Testing a 2-RDM bound against second-order perturbation theory: 10 electrons in 7 orbitals of NCl at 1.80 Å

NCl, with its nuclei 1.80 Å apart along z. We keep 10 electrons in 7 localized RHF/cc-pVDZ orbitals, and freeze the other 14. Filled in the mean field: 1 = s(N), 2 = s(Cl), 3 = py(Cl), 4 = px(Cl), 5 = σ(N–Cl). Empty: 6 = σ*(N–Cl), 7 = py(N).

H = Σ h_pq E_pq + ½ Σ (pq|rs)(E_pq E_rs − δ_qr E_ps), where E_pq = a_p†a_q + b_p†b_q, and a and b annihilate up and down electrons. Our bounds are for this finite model, defined by these rounded integrals, with h_pq = h_qp, (pq|rs) = (qp|rs) = (rs|pq) and all others zero. Repulsion integrals under 8 were replaced by their mean field. All energies are in millihartree.
h11 = −4022, h22 = −4730, h33 = −4179, h44 = −4184, h55 = −4663, h66 = −3969, h77 = −3743, h12 = 9, h15 = −314, h16 = −303, h25 = −304, h26 = 196, h37 = 81, h56 = 184
(11|11) = 725, (11|22) = 230, (11|33) = 275, (11|44) = 246, (11|55) = 452, (11|66) = 518, (11|77) = 659, (22|22) = 612, (22|33) = 503, (22|44) = 532, (22|55) = 410, (22|66) = 391, (22|77) = 268, (33|33) = 496, (33|44) = 459, (33|55) = 428, (33|66) = 392, (33|77) = 314, (44|44) = 538, (44|55) = 418, (44|66) = 383, (44|77) = 279, (55|55) = 606, (55|66) = 543, (55|77) = 476, (66|66) = 552, (66|77) = 521, (77|77) = 682
(15|15) = 37, (16|16) = 70, (17|17) = 127, (23|23) = 98, (24|24) = 112, (25|25) = 37, (26|26) = 48, (27|27) = 10, (34|34) = 27, (35|35) = 29, (36|36) = 18, (37|37) = 45, (45|45) = 22, (46|46) = 18, (56|56) = 157, (57|57) = 18, (67|67) = 27
(11|15) = −11, (11|16) = −50, (11|25) = 15, (11|26) = −47, (11|37) = 99, (11|56) = 177, (22|16) = 43, (22|25) = −18, (22|26) = 33, (22|37) = −77, (22|56) = −119, (33|15) = 15, (33|16) = 40, (33|25) = 22, (33|26) = −18, (33|37) = −56, (33|56) = −79, (44|15) = 11, (44|16) = 41, (44|25) = 17, (44|26) = −10, (44|37) = −56, (44|56) = −98, (55|12) = −12, (55|15) = 52, (55|16) = 62, (55|25) = 53, (55|26) = −62, (55|37) = 18, (55|56) = 26, (66|12) = −9, (66|15) = 33, (66|16) = 36, (66|25) = 25, (66|26) = −42, (66|37) = 32, (66|56) = 75, (77|12) = −11, (77|15) = 24, (77|25) = 17, (77|26) = −47, (77|37) = 96, (77|56) = 157
(13|17) = 29, (15|16) = 48, (15|26) = −8, (15|56) = 19, (17|23) = 9, (17|35) = 17, (17|57) = 18, (17|67) = 19, (23|27) = −31, (23|35) = 22, (23|36) = −17, (24|45) = 18, (24|46) = −16, (25|26) = −40, (25|56) = −11, (26|37) = −12, (26|56) = −13, (34|47) = −8, (35|36) = −17, (35|67) = 14, (37|56) = 66, (45|46) = −19, (57|67) = 20

To see why a bound on the energy E of the lowest singlet is loose, we weaken the correlation. Let F = Σ ε_p n_p, where ε is the diagonal of the Fock matrix, and replace H by F + λ(H − F). Does the bound get the energy right to second order in λ, and which conditions make it do so? The variational 2-RDM (two-electron reduced density matrix) lower bound, or bootstrap, is a semidefinite program. Its unknowns are the one- and two-body moments (expectation values), and it minimizes ⟨H⟩ under conditions that the true state meets. The moments that it finds, the minimizer, need not be those of any state. They can be taken real, and averaged over spin rotations and the changes of orbitals' signs that leave H unchanged. We start with the sum rules ⟨N⟩ = 10, ⟨E_pq N⟩ = 10⟨E_pq⟩ and ⟨S²⟩ = 0, and with ⟨O†O⟩ ≥ 0 for every O that removes two electrons (the P condition), adds two (Q) or moves one (G). At each step we try further conditions, shortlist them by their results, and from that list keep the cheapest that gains at least nine tenths as much as the best, as λ → 0 when we aim at weak coupling and otherwise at λ = 1.

For orbital 1, say, α1 = a1†a1, β1 = b1†b1, α1′ = 1 − α1, n1 = E11, m1 = 2 − n1, S1 is its spin, and z1 and d1 project on zero and double occupation. A configuration lists the number of electrons in each orbital. The upper bound comes from a trial state, here the lowest singlet eigenvector, at −25555.594. Its main configurations, with their weights rounded down, are 2222200 91.7%, 2212111 2.2%, 2212201 1.6%, 2222020 1.4%, 0222202 1.3%, 2202202 0.35%. Numbers are computed in floating point unless they are called proved. Proved bounds are rounded outwards. Unproved energies and gains can be off by 1 in their last digit, as we round them so that they add up. Working uses the printed numbers, an expectation value given without working uses the unrounded moments, and a 0 may be a small number rounded.

The ε_p = h_pp + Σ_i [2(pp|ii) − (pi|pi)], summed over filled i, are −928, −1015, −507, −497, −766, 174 and 49. The mean-field determinant has ⟨H⟩ = −25491.
Second-order perturbation theory lowers the energy by λ² times the sum over excitations of a squared matrix element divided by the rise in F. That is 157²/1880 ≈ 13.11 for 55→66, 4·66²/1496 ≈ 11.65 for 35→67, 127²/1954 ≈ 8.25 for 11→77, 70²/2204 ≈ 2.22 for 11→66, 45²/1112 ≈ 1.82 for 33→77, 48²/2378 ≈ 0.97 for 22→66, 2·18²/1792 ≈ 0.36 for 15→77, 4·12²/1745 ≈ 0.33 for 23→67 and 0.92 for the rest, which add up to 39.63.

At λ = 1, ½ and ¼, the lowest singlet's energy less the determinant's, divided by λ², is −64.594, −46.843 and −42.549. The gaps that P, Q and G leave, divided by λ², are 3.427, 0.832 and 0.489. Their limit as λ → 0 comes from another semidefinite program, for the first- and second-order changes in the moments, and is 0.379. It isn't zero, so P, Q and G get even the second-order energy wrong.

Step 1. We aim at weak coupling, and look at λ = ¼, with the lowest eigenvector there as the trial state. We show a few of the moments, rounded, in units of 10⁻⁶. We mostly pick ones that differ a lot from the trial state's, or that a test below depends on.
moment | meaning | trial state | minimizer
d6 | σ*(N–Cl) doubly occupied | 646 | 679
n6 | electrons in σ*(N–Cl) | 1850 | 1843
m1m5 | holes in s(N) times holes in σ(N–Cl) | 12 | 186
m5n6 | holes in σ(N–Cl) times electrons in σ*(N–Cl) | 2622 | 2759
n6n7 | electrons in σ*(N–Cl) times electrons in py(N) | 563 | 798
E65² | a pair from σ(N–Cl) to σ*(N–Cl) | −45284 | −46148
E35E76 | electrons from σ(N–Cl) to py(Cl) and from σ*(N–Cl) to py(N) | −140 | −227
Against the trial state, the minimizer changes the terms of H that move no electrons by +0.036. Among the others, it saves most on moving a pair from σ(N–Cl) to σ*(N–Cl) (−0.034), then a pair from py(Cl) to py(N) (−0.030), then a pair from σ(N–Cl) to py(N) (−0.019).
With K = n6 + n7 electrons excited, ⟨K(K − 1)⟩/⟨K⟩ would be 1 for double excitations alone. It is 1.00 in the trial state and 1.17 in the minimizer, whose excitations come in larger bunches.

To leading order, a double excitation's probability is the square of its amplitude, the moment that moves two electrons from given filled to given empty spin orbitals. So the sum of those squares, divided by half the number of excited electrons, should be at most 1 to that order. It is 0.994 in the trial state and 1.008 in the minimizer, which gets more amplitude than it pays for in excited electrons.

To find the numbered tests, we scan thousands of simple inequalities at the minimizer, and pick a few that it breaks, favouring short ones with a large estimated gain.

(1) X = β2′ + β5′ + α6 − β6 takes integer values, so X(X − 1) ≥ 0.
⟨½X(X − 1)⟩ = ⟨β6 + β2′β5′ + β2′α6 − β2′β6 + β5′α6 − β5′β6 − α6β6⟩ = 922 + 0 + 35 − 42 + 568 − 811 − 679 = −7, which is impossible. The trial state gives 0.4.

Erdahl's T2 condition is ⟨O†O + OO†⟩ ≥ 0 for any sum O of products of a creator followed by two annihilators. The three-body terms cancel.
(2) This tests the amplitude for moving two electrons from σ(N–Cl) and σ*(N–Cl) to py(Cl) and py(N) with the T2 operators u = a3†a5a6 and v = b6†a6b7, writing (u,v) for ⟨u†v + vu†⟩.
(u,u) = ⟨α3′α5α6 + α3α5′α6′⟩ = ⟨α5′ − α3′α5′ + α3′α6 − α5′α6⟩ = 815 − 131 + 157 − 811 = 30
(v,v) = ⟨α6β6′β7 + α6′β6β7′⟩ = ⟨β6 − α6β6 + α6β7 − β6β7⟩ = 922 − 679 + 197 − 202 = 238
(u,v) = ⟨−a3†b7†b6a5⟩ = 113
For O = 3u − v, (O,O) = 9(30) + 238 − 6(113) = −170, which is impossible. The trial state gives 114. Mixing in 170/284 ≈ 60% of the trial state would repair it, so alone it can close at most that much of the gap.

T1 is like T2, but for products of three annihilators. T2′ extends T2 by letting each of its two squares add its own single annihilators, on any of the same orbitals, to O. Braces limit O to some orbitals. Three sets in braces give the orbitals for each of O's three factors. Doublet or quartet limits O to that spin. We can ask that a few orbitals have a positive reduced density matrix, with only the electron numbers and spins that the other orbitals can complete. Its higher moments are new unknowns, shared with any other condition on those orbitals.
A condition's cost is its number of Lagrange multipliers: one for an equation or inequality, and r(r + 1)/2 for each spin block with r rows, which makes 3724 for P, Q and G.
Several candidates are chosen in advance, with each factor on all the filled or all the empty orbitals. They include two blocks of T2′ that we already expect, together, to get the second order right. To search for good orbitals for another condition, we estimate the gains of many choices at the λ that we look at, solve with up to three of the most promising, and list the best at that λ. Other candidates may just take the orbitals of a numbered test. In all we solve with 18 conditions, and list 13.
condition | cost | gap/λ² at 1 | at ½ | at ¼ | as λ → 0
(2) alone | 1 | 3.427 | 0.785 | 0.443 | 0.360
density matrix of {2,5,6} | 91 | 3.424 | 0.785 | 0.476 | 0.377
density matrix of {1,3,6,7} | 507 | 1.884 | 0.257 | 0.088 | 0.037
T2′ on {1,2,3,4,5}†{6,7}{6,7} | 610 | 3.276 | 0.698 | 0.351 | 0.068
quartet T1 | 630 | 3.427 | 0.832 | 0.489 | 0.379
T1 on {1,2,3,4,5}{1,2,3,4,5}{6,7} | 1485 | 3.336 | 0.717 | 0.457 | 0.377
T2 on {6,7}†{1,2,3,4,5}{1,2,3,4,5} | 1485 | 3.427 | 0.832 | 0.489 | 0.379
T2′ on {6,7}†{1,2,3,4,5}{1,2,3,4,5} | 2290 | 3.427 | 0.736 | 0.381 | 0.074
T2 on {1,5,6,7} | 2380 | 2.233 | 0.560 | 0.346 | 0.291
T2′ on {1,3,5,6,7}†{3,7}{1,5,7} | 2470 | 2.187 | 0.490 | 0.277 | 0.218
doublet T2 on {1,3,5,6,7}†{5,6}{1,2,6,7} | 2850 | 3.019 | 0.561 | 0.336 | 0.292
T2′ on {1,2,3,4,5}†{6,7}{6,7} plus T2′ on {6,7}†{1,2,3,4,5}{1,2,3,4,5} | 2900 | 3.276 | 0.650 | 0.316 | 0.000
T2 on {1,2,3,4,5}†{1,2,3,4,5}{6,7} | 6325 | 3.286 | 0.605 | 0.293 | 0.186
The cheapest that gets the second order right, to these digits, is T2′ on {1,2,3,4,5}†{6,7}{6,7} plus T2′ on {6,7}†{1,2,3,4,5}{1,2,3,4,5}. We keep the density matrix of {1,3,6,7}.

Step 2. We aim at weak coupling, and look at λ = ¼, with the lowest eigenvector there as the trial state. The unit is now 10⁻⁷.
moment | meaning | trial state | minimizer
z4 | px(Cl) empty | 117 | 147
m4n7 | holes in px(Cl) times electrons in py(N) | 1 | 147
n6n7 | electrons in σ*(N–Cl) times electrons in py(N) | 5634 | 6115
E65² | a pair from σ(N–Cl) to σ*(N–Cl) | −452844 | −454076
E54E41 | electrons from px(Cl) to σ(N–Cl) and from s(N) to px(Cl) | 0 | −24

The ratio of squared amplitudes to excited pairs is now 0.996.

(3) This tests the amplitude for moving an electron from s(N) to σ(N–Cl) with the T2′ operators u = b4†a4b5, v = α4′a1 and w = β4′a1.
(u,u) = ⟨α4β4′β5 + α4′β4β5′⟩ = ⟨β4′ − α4′β4′ + α4′β5′ − β4′β5′⟩ = 148 − 147 + 12 − 14 = −1, which is already impossible
(v,v) = ⟨α1α4′ + α1′α4′⟩ = ⟨α4′⟩ = 148
(w,w) = ⟨α1β4′ + α1′β4′⟩ = ⟨β4′⟩ = 148
(u,v) = ⟨−a4†b5†b4a1⟩ = 6
(u,w) = ⟨a4†b5†b4a1⟩ = −6
(v,w) = ⟨α4′β4′⟩ = 147
For O = u − v + w, (O,O) = −1 + 148 + 148 − 2(6) + 2(−6) − 2(147) = −23, which is impossible. The trial state gives 0.

We solve with 13 conditions, and list 9.
condition | cost | gap/λ² at 1 | at ½ | at ¼ | as λ → 0
(3) alone | 1 | 1.884 | 0.257 | 0.088 | 0.036
density matrices of {1,2,5,6} and {1,5,6,7} | 1014 | 1.200 | 0.165 | 0.040 | 0.000
T1 on {1,2,3,4,5}{1,2,3,4,5}{6,7} | 1485 | 1.884 | 0.257 | 0.088 | 0.037
T2′ on {6,7}†{1,2,3,4,5}{1,2,3,4,5} | 2290 | 1.884 | 0.257 | 0.088 | 0.023
T2 on {1,2,5,6} | 2380 | 1.579 | 0.217 | 0.058 | 0.009
T1 on {1,2,3,5,6,7} | 2695 | 1.570 | 0.238 | 0.079 | 0.035
T2′ on {1,2,3,4,5}†{6,7}{6,7} plus T2′ on {6,7}†{1,2,3,4,5}{1,2,3,4,5} | 2900 | 1.869 | 0.247 | 0.080 | 0.000
T2′ on {1,5,6,7}†{1,6,7}{1,3,5,7} | 4761 | 1.401 | 0.209 | 0.056 | 0.013
T2 on {1,2,3,4,5}†{1,2,3,4,5}{6,7} | 6325 | 1.855 | 0.236 | 0.065 | 0.022
The cheapest that gets the second order right, to these digits, is the density matrices of {1,2,5,6} and {1,5,6,7}. We keep the density matrices of {1,2,5,6} and {1,5,6,7}.

Step 3. We aim at full strength, and look at λ = 1. The unit is now 10⁻⁴.
moment | meaning | trial state | minimizer
m3 | holes in py(Cl) | 524 | 574
n7 | electrons in py(N) | 808 | 858
S3·S7 | spin correlation of py(Cl) and py(N) | −323 | −346
E65² | a pair from σ(N–Cl) to σ*(N–Cl) | −2293 | −2389
E73E65 | electrons from py(Cl) to py(N) and from σ(N–Cl) to σ*(N–Cl) | −2828 | −2981
Against the trial state, the minimizer changes the terms of H that move no electrons by +4.35. Among the others, it saves most on moving two electrons from py(Cl) and σ(N–Cl) to σ*(N–Cl) and py(N) (−2.01), then a pair from σ(N–Cl) to σ*(N–Cl) (−1.50), then an electron from py(Cl) to py(N) (−0.78).

We solve with 7 conditions, and list 6.
condition | cost | gap/λ² at 1 | at ½ | at ¼ | as λ → 0
density matrices of {1,4,7}, {2,4,7}, {4,5,7} and {4,6,7} | 364 | 1.199 | 0.163 | 0.039 | 0.000
density matrix of {1,3,5,7} | 507 | 1.137 | 0.159 | 0.039 | 0.000
T2 on {6,7}†{1,2,3,4,5}{6,7} | 1030 | 1.200 | 0.165 | 0.040 | 0.000
T2′ on {6,7}†{1,2,3,4,5}{1,2,3,4,5} | 2290 | 1.200 | 0.165 | 0.040 | 0.000
T2 on {1,2,3,4,5}†{1,2,3,4,5}{6,7} | 6325 | 1.200 | 0.164 | 0.040 | 0.000
all of T1 | 6958 | 1.075 | 0.144 | 0.031 | 0.000
We keep all of T1.

Step 4. We aim at full strength, and look at λ = 1.
moment | meaning | trial state | minimizer
m3 | holes in py(Cl) | 524 | 570
n7 | electrons in py(N) | 808 | 853
S3·S7 | spin correlation of py(Cl) and py(N) | −323 | −347
E65² | a pair from σ(N–Cl) to σ*(N–Cl) | −2293 | −2380
E73E65 | electrons from py(Cl) to py(N) and from σ(N–Cl) to σ*(N–Cl) | −2828 | −2974
Against the trial state, the minimizer changes the terms of H that move no electrons by +4.00. Among the others, it saves most on moving two electrons from py(Cl) and σ(N–Cl) to σ*(N–Cl) and py(N) (−1.92), then a pair from σ(N–Cl) to σ*(N–Cl) (−1.36), then an electron from py(Cl) to py(N) (−0.62).

condition | cost | gap/λ² at 1 | at ½ | at ¼ | as λ → 0
T1 on {1,2,3,4,5}{6,7}{6,7} | 225 | 1.075 | 0.144 | 0.031 | 0.000
T2′ on {1,2,3,4,5}†{6,7}{6,7} | 610 | 1.075 | 0.144 | 0.031 | 0.000
T2 on {1,2,3,4,5}†{1,2,3,4,5}{6,7} | 6325 | 1.074 | 0.144 | 0.031 | 0.000
quartet T2 | 10878 | 0.931 | 0.120 | 0.026 | 0.000
T2 on {1,3,5,6,7}†{1,3,5,7}{1,2,5,6,7} | 14575 | 0.831 | 0.113 | 0.026 | 0.000
We keep T2 on {1,3,5,6,7}†{1,3,5,7}{1,2,5,6,7}.

At λ = 1 the gap is now 0.831, and the error in the second-order energy has gone from 0.379 to 0.000. Leaving out each addition in turn would lose 0.143, 0.255, 0.013 and 0.244 at λ = 1. For comparison, P, Q and G would leave 2.039 with all of T1 at a cost of 6958, or 0.241 with all of T2′ at a cost of 74781.

For the conditions that we kept, the Lagrange multipliers write H as a constant plus terms with nonnegative expectation values (a sum-of-squares certificate, too long to print). Rounding them and the trial state, checking in exact arithmetic and rounding the result outwards proves −25556.425 ≤ E ≤ −25555.593.
Evaluating the certificate in the trial state shows where the remaining gap is, rounded so as to add up: 0.067 in Q, 0.547 in G, 0.009 in the density matrix of {1,3,6,7}, 0.052 in the density matrices of {1,2,5,6} and {1,5,6,7}, 0.025 in all of T1 and 0.131 in T2 on {1,3,5,6,7}†{1,3,5,7}{1,2,5,6,7}. The other condition has under 0.001.